The equation of state of the ionic Hubbard model on a two-dimensional net with triangles, 7-rings and four sites per cell

Spin-½ electrons move on an infinite two-dimensional lattice with sites A, B, C and D in each cell. Each cell's bonds, with the far end's cell offset in brackets, are of five types:
  α: A–B
  β: A–C, A–D
  γ: B–C, B–D
  δ: C–D
  ζ: B–C(0,1), D–B(1,1)
Coordination numbers are 3 for A, 5 for B, and 4 for C and D.

  H = −Σ_bonds t T_ij + Σ_sites [U d_i + ε n_i],

with T_ij = Σ_σ (c†_iσ c_jσ + h.c.), n_i = n_i↑ + n_i↓ and d_i = n_i↑ n_i↓. Here t = 1 and U = 10; ε = 1 on A; ε = −1 on B, C and D. Let e(n) be the ground-state energy per site at n electrons per site. What do bounds on it prove about the chemical potential, the charge gap at n = 1/2 and phase separation?

Bounds are rounded outwards (lower ones down, upper ones up), and the lines' intercepts down. Percentages come from the printed numbers.

Lower bounds come from Anderson's argument. In a symmetry-averaged state equivalent terms have equal means, so one cell of H − μ Σ n_i has the same mean as any cluster operator h with the same total coefficient for each type of term. That mean is at least the lowest level of h over all particle numbers, or the sum of these if several clusters share h. The equivalent sites are C ~ D. The coefficients are optimized on the sites A00 B00 C00 D00 (I) and A00 B00 D00 C01 (II), and then on D00 B10 A11 B11 C11 D11 C12 B22, there with T_ij and S_i·S_j allowed on further pairs (S_i the spin at i), in 6 s a point. Sites are named by position, so B10 is site B of cell (1,0). Upper bounds are from mean-field states or strips in matrix-product states of bond dimension up to 64. The gap between the two is given relative to the energy that the upper bound gains over uncorrelated sites, filled at random so as to minimize just the on-site terms.

At n = 1/2, with sites numbered from 1 as listed, the coefficients on four sites, at μ = −1.78, round to
  h on I = 0.02 T_12 − 2.26(T_13 + T_14)/2 − 0.31(T_23 + T_24)/2 − T_34 + 7.84 d_1 − 0.47 d_2 + 10.97(d_3 + d_4)/2 + 2.75 n_1 + 0.25 n_2 + 1.45(n_3 + n_4)/2.
  h on II = −1.02 T_12 + 0.26 T_13 − 1.69 T_23 − 2 T_24 + 2.16 d_1 + 10.47 d_2 + 3.67 d_3 + 5.36 d_4 + 0.03 n_1 + 0.53 n_2 − 0.03 n_3 + 0.14 n_4.
With 0, 1, 2, … electrons the lowest levels are about 0.00, −0.993, −1.003, −0.998, −0.68, 2.83, 9.00, 16.21, 27.24 on I; 0.00, −2.46, −3.533, −3.520, −2.25, −0.11, 3.77, 10.94, 23.00 on II. The proved minima give e ≥ [−1.0027 − 3.5333 − 1.78 × 2]/4 = −2.024.

The table's other lower bounds, including all those on 8 sites, come from separate certificates that are not shown. Unless stated otherwise, what follows uses the better lower bound in each row. Each certificate holds at every density, as a line of slope μ below e(n).
n | lower bound, 4 sites | lower bound, 8 sites | upper bound | uncorrelated sites | gap | the better bound's line
1/4 | −1.220 | −1.110 | −0.986 | −0.250 | 17% | −0.319 − 3.165n
1/2 | −2.024 | −1.658 | −1.575 | −0.500 | 7.7% | −1.224 − 0.868n
3/4 | −1.800 | −1.515 | −1.354 | −0.750 | 27% | −2.829 + 1.752n
1 | −1.233 | −0.917 | −0.849 | −0.500 | 19% | −5.689 + 4.772n
5/4 | 0.679 | 0.872 | 0.980 | 1.750 | 14% | −9.882 + 8.603n
3/2 | 3.185 | 3.279 | 3.348 | 4.000 | 11% | −12.222 + 10.334n
7/4 | 6.033 | 6.051 | 6.062 | 6.250 | 5.9% | −14.011 + 11.464n
Exactly, e(0) = 0 and e(2) = 9.

Since e is convex, its slopes on either side of n lie between those of any chords to a lower and a higher density. The best chords give:
  n = 1/4: μ ≥ (−1.110 − 0)/0.25 ≥ −4.44 and μ ≤ (−1.575 + 1.110)/0.25 ≤ −1.86
  n = 1/2: μ ≥ (−1.658 + 0.986)/0.25 ≥ −2.69 and μ ≤ (−1.354 + 1.658)/0.25 ≤ 1.22
  n = 3/4: μ ≥ (−1.515 + 1.575)/0.25 ≥ 0.24 and μ ≤ (−0.849 + 1.515)/0.25 ≤ 2.67
  n = 1: μ ≥ (−0.917 + 1.354)/0.25 ≥ 1.74 and μ ≤ (0.980 + 0.917)/0.25 ≤ 7.59
  n = 5/4: μ ≥ (0.872 + 0.849)/0.25 ≥ 6.88 and μ ≤ (3.348 − 0.872)/0.25 ≤ 9.91
  n = 3/2: μ ≥ (3.279 − 0.980)/0.25 ≥ 9.19 and μ ≤ (6.062 − 3.279)/0.25 ≤ 11.14
  n = 7/4: μ ≥ (6.051 − 3.348)/0.25 ≥ 10.81 and μ ≤ (9 − 6.051)/0.25 ≤ 11.80
The charge gap at n = 1/2, the jump of the slope, is at most 1.22 + 2.69 = 3.91. Chords cannot show that it is positive.

If two densities coexist, e is linear between them. That rules out these pairs, and any that enclose them:
  0 and 1/2: mixed with weights 1/2 and 1/2, they have energy at least −0.829, but e(1/4) ≤ −0.986;
  1/4 and 3/4: mixed with weights 1/2 and 1/2, they have energy at least −1.313, but e(1/2) ≤ −1.575;
  1/2 and 1: mixed with weights 1/2 and 1/2, they have energy at least −1.288, but e(3/4) ≤ −1.354;
  3/4 and 5/4: mixed with weights 1/2 and 1/2, they have energy at least −0.322, but e(1) ≤ −0.849;
  1 and 3/2: mixed with weights 1/2 and 1/2, they have energy at least 1.181, but e(5/4) ≤ 0.980;
  5/4 and 7/4: mixed with weights 1/2 and 1/2, they have energy at least 3.461, but e(3/2) ≤ 3.348;
  3/2 and 2: mixed with weights 1/2 and 1/2, they have energy at least 6.139, but e(7/4) ≤ 6.062.

At a given μ the density minimizes e − μn. A line a + sn and a trial value Φ of e − μn then require a + (s − μ)n ≤ Φ.
  At μ = 0 the state with n = 1/2 reaches −1.575, so n ≥ (−1.575 + 1.224)/(−0.868) ≥ 0.40 and n ≤ (−1.575 + 2.829)/1.752 ≤ 0.72.
  At μ = 2.5 the state with n = 1 reaches −3.349, so n ≥ (−3.349 + 2.829)/(1.752 − 2.5) ≥ 0.69 and n ≤ (−3.349 + 5.689)/(4.772 − 2.5) ≤ 1.03.
  At μ = 5.5 the state with n = 1 reaches −6.349, so n ≥ (−6.349 + 2.829)/(1.752 − 5.5) ≥ 0.93 and n ≤ (−6.349 + 9.882)/(8.603 − 5.5) ≤ 1.14.
  At μ = 8.5 the state with n = 5/4 reaches −9.645, so n ≥ (−9.645 + 5.689)/(4.772 − 8.5) ≥ 1.06 and n ≤ (−9.645 + 12.222)/(10.334 − 8.5) ≤ 1.41.